A one-dimensional cluster ABCD with contact forces

The real line holds one particle A of mass 1, one particle B of mass 4, one particle C of mass 1 and one particle D of mass 1. H = Σpᵢ²/2mᵢ + Σgᵢⱼδ(xᵢ − xⱼ) over six pairs (ħ = 1), where g(AB) = 1, g(AC) = −2, g(AD) = 0, g(BC) = −3, g(BD) = −4 and g(CD) = −2. Is ABCD stable, and where is the bottom E of its spectrum?

Decimal bounds, including those on the margin of stability, are rounded outwards (lower ones down, upper ones up). Percentages come from the printed bounds.

A pair of reduced mass μ has the cusp exp(−κ|x|), with κ = −μg: κ(AB) = −1 × 4/5 = −4/5, κ(AC) = 2 × 1/2 = 1, κ(AD) = 0 × 1/2 = 0, κ(BC) = 3 × 4/5 = 12/5, κ(BD) = 4 × 4/5 = 16/5 and κ(CD) = 2 × 1/2 = 1. So AC is bound at −½ × 1 × 2 = −1, BC is bound at −½ × 12/5 × 3 = −18/5, BD is bound at −½ × 16/5 × 4 = −32/5 and CD is bound at −½ × 1 × 2 = −1.

Hall–Post: the internal kinetic energy is the sum of the pairs' relative ones with weights (mᵢ + mⱼ)/7, and each weight divides that pair's energy. Dropping the AB repulsion leaves E ≥ −1/(2/7) − (18/5)/(5/7) − (32/5)/(5/7) − 1/(2/7) = −21.

Barta: E is at least the least Hψ/ψ of any positive ψ. The product ψ of the six cusps cancels every δ, and decays in each gap at the rate a = Σκ of the pairs spanning it. With vᵢ = −∂ᵢ ln ψ/mᵢ, the twelve orderings up to reflection have
ordering | a | v | Hψ/ψ = −Σ½mv² | probability, rounded to sum to 1
ABCD | 1/5, 33/5, 21/5 | −1/5, −8/5, 12/5, 21/5 | −421/25 | 0.1011
ABDC | 1/5, 33/5, 22/5 | −1/5, −8/5, 11/5, 22/5 | −431/25 | 0.0965
ACBD | 1/5, 13/5, 21/5 | −1/5, −12/5, −2/5, 21/5 | −301/25 | 0.2568
ACDB | 1/5, 13/5, 24/5 | −1/5, −12/5, −11/5, 6/5 | −41/5 | 0.2247
ADBC | 1/5, 22/5, 22/5 | −1/5, −21/5, 0, 22/5 | −463/25 | 0.1448
ADCB | 1/5, 22/5, 24/5 | −1/5, −21/5, −2/5, 6/5 | −59/5 | 0.1328
BACD | 24/5, 33/5, 21/5 | −6/5, −9/5, 12/5, 21/5 | −81/5 | 0.0042
BADC | 24/5, 33/5, 22/5 | −6/5, −9/5, 11/5, 22/5 | −83/5 | 0.0040
BCAD | 24/5, 22/5, 21/5 | −6/5, 2/5, 1/5, 21/5 | −59/5 | 0.0063
BDAC | 24/5, 13/5, 22/5 | −6/5, 11/5, −9/5, 22/5 | −83/5 | 0.0102
CABD | 22/5, 13/5, 21/5 | −22/5, 9/5, −2/5, 21/5 | −511/25 | 0.0117
CBAD | 22/5, 22/5, 21/5 | −22/5, 0, 1/5, 21/5 | −463/25 | 0.0069
The least value, in CABD, proves E ≥ −511/25 = −20.4400. The probabilities go as 1/Πa, and averaging with their unrounded values gives E ≤ −112782/8483 ≤ −13.2950.

The v need not be a gradient. Squaring ∂ᵢ + mᵢvᵢ proves E ≥ −max Σ½mv² whenever the separation speeds of two neighbours, before and after their exchange, add up to at least −2g: −2 for AB, 4 for AC, 0 for AD, 6 for BC, 8 for BD and 4 for CD. The optimum rounds to this, with v reversed and negated in mirror images.
ordering | v | Σ½mv²
ABCD | −0.5, −1.37, 1.76, 4.23 | 14.37405
ABDC | −0.52, −1.42, 2.34, 3.87 | 14.39425
ACBD | −1.51, −2.85, 0.02, 4.29 | 14.40415
ACDB | −1.87, −3.05, −2, 1.73 | 14.3855
ADBC | −0.57, −3.98, 0.26, 3.51 | 14.3779
ADCB | −0.75, −4.17, −1.22, 1.53 | 14.4017
BACD | −0.96, −2.09, 1.75, 4.2 | 14.3785
BADC | −1.01, −2.11, 2.31, 3.86 | 14.3841
BCAD | −1.49, 0.73, 0.89, 4.31 | 14.39075
BDAC | −1.19, 2.8, −1.62, 3.56 | 14.4012
CABD | −3.44, 1.9, −0.49, 3.52 | 14.3972
CBAD | −3.84, −0.06, 0.33, 3.74 | 14.42825
In ADBC, for instance, AD has −3.41 + 3.41 = 0 with DABC, DB has 4.24 + 3.76 = 8 with ABDC and BC has 3.25 + 2.75 = 6 with ADCB. Hence E ≥ −14.42825.

For an upper bound, let the rate in a gap depend freely on the two groups that it separates: a = 0.77 for A–BCD, 5.8 for B–ACD, 3.9 for C–ABD, 4.2 for D–ABC, 6.3 for AB–CD, 3.6 for AC–BD and 4.7 for AD–BC.
ordering | probability | v | Σ½mv² | contacts Σga
ABCD | 0.1133 | −0.77, −1.3825, 2.1, 4.2 | 15.14 | 0.77 − 18.9 − 8.4 = −26.53
ABDC | 0.1221 | −0.77, −1.3825, 2.4, 3.9 | 14.60 | 0.77 − 25.2 − 7.8 = −32.23
ACBD | 0.1984 | −0.77, −2.83, −0.15, 4.2 | 13.17 | −1.54 − 10.8 − 16.8 = −29.14
ACDB | 0.1436 | −0.77, −2.83, −2.2, 1.45 | 10.93 | −1.54 − 7.2 − 23.2 = −31.94
ADBC | 0.1636 | −0.77, −3.93, 0.2, 3.9 | 15.70 | −18.8 − 11.7 = −30.5
ADCB | 0.1100 | −0.77, −3.93, −1.1, 1.45 | 12.83 | −9.4 − 17.4 = −26.8
BACD | 0.0150 | −1.45, −0.5, 2.1, 4.2 | 15.36 | 5.8 − 12.6 − 8.4 = −15.2
BADC | 0.0162 | −1.45, −0.5, 2.4, 3.9 | 14.82 | 5.8 − 7.8 = −2
BCAD | 0.0202 | −1.45, 1.1, 0.5, 4.2 | 13.76 | −17.4 − 9.4 = −26.8
BDAC | 0.0284 | −1.45, 2.2, −0.3, 3.9 | 14.28 | −23.2 − 7.8 = −31
CABD | 0.0392 | −3.9, 0.3, −0.15, 4.2 | 16.52 | −7.8 + 3.6 − 16.8 = −21
CBAD | 0.0300 | −3.9, −0.2, 0.5, 4.2 | 16.63 | −11.7 + 4.7 = −7
The unrounded entries give E ≤ −14.0014, and sums of 3, 8 and 24 such functions give −14.0644, −14.1167 and −14.1243 (0.98 s).

Against E ≤ −14.1243, relative gaps are 49% for Hall–Post, 45% for Barta and 1.9% for the unrounded v, whose bound is −14.3915 (30 ms). Dropping the AB repulsion lowers that to −15.122. Uncertified, the optimum's multipliers (and the trial state) give probability 0.164 (0.189) to ACBD, 0.178 (0.170) to ADBC and 0.102 (0.130) to ACDB, the trial state's three likeliest orderings, while ⟨δ⟩ is 0.48 (0.61) for AB, 1.06 (0.82) for AC, 0.57 (0.64) for AD, 2.89 (2.92) for BC, 3.54 (3.54) for BD and 2.14 (2.14) for CD.

The same bound on the fragments gives thresholds of at least −13.6421 for A + BCD, −37/5 for AC + BD, at least −6.4001 for C + ABD, at least −4.4708 for D + ABC, −18/5 for AD + BC, at least −2.1436 for B + ACD and −1 for AB + CD. So ABCD is stable, by at least 0.4822, or about 3.4% of |E|.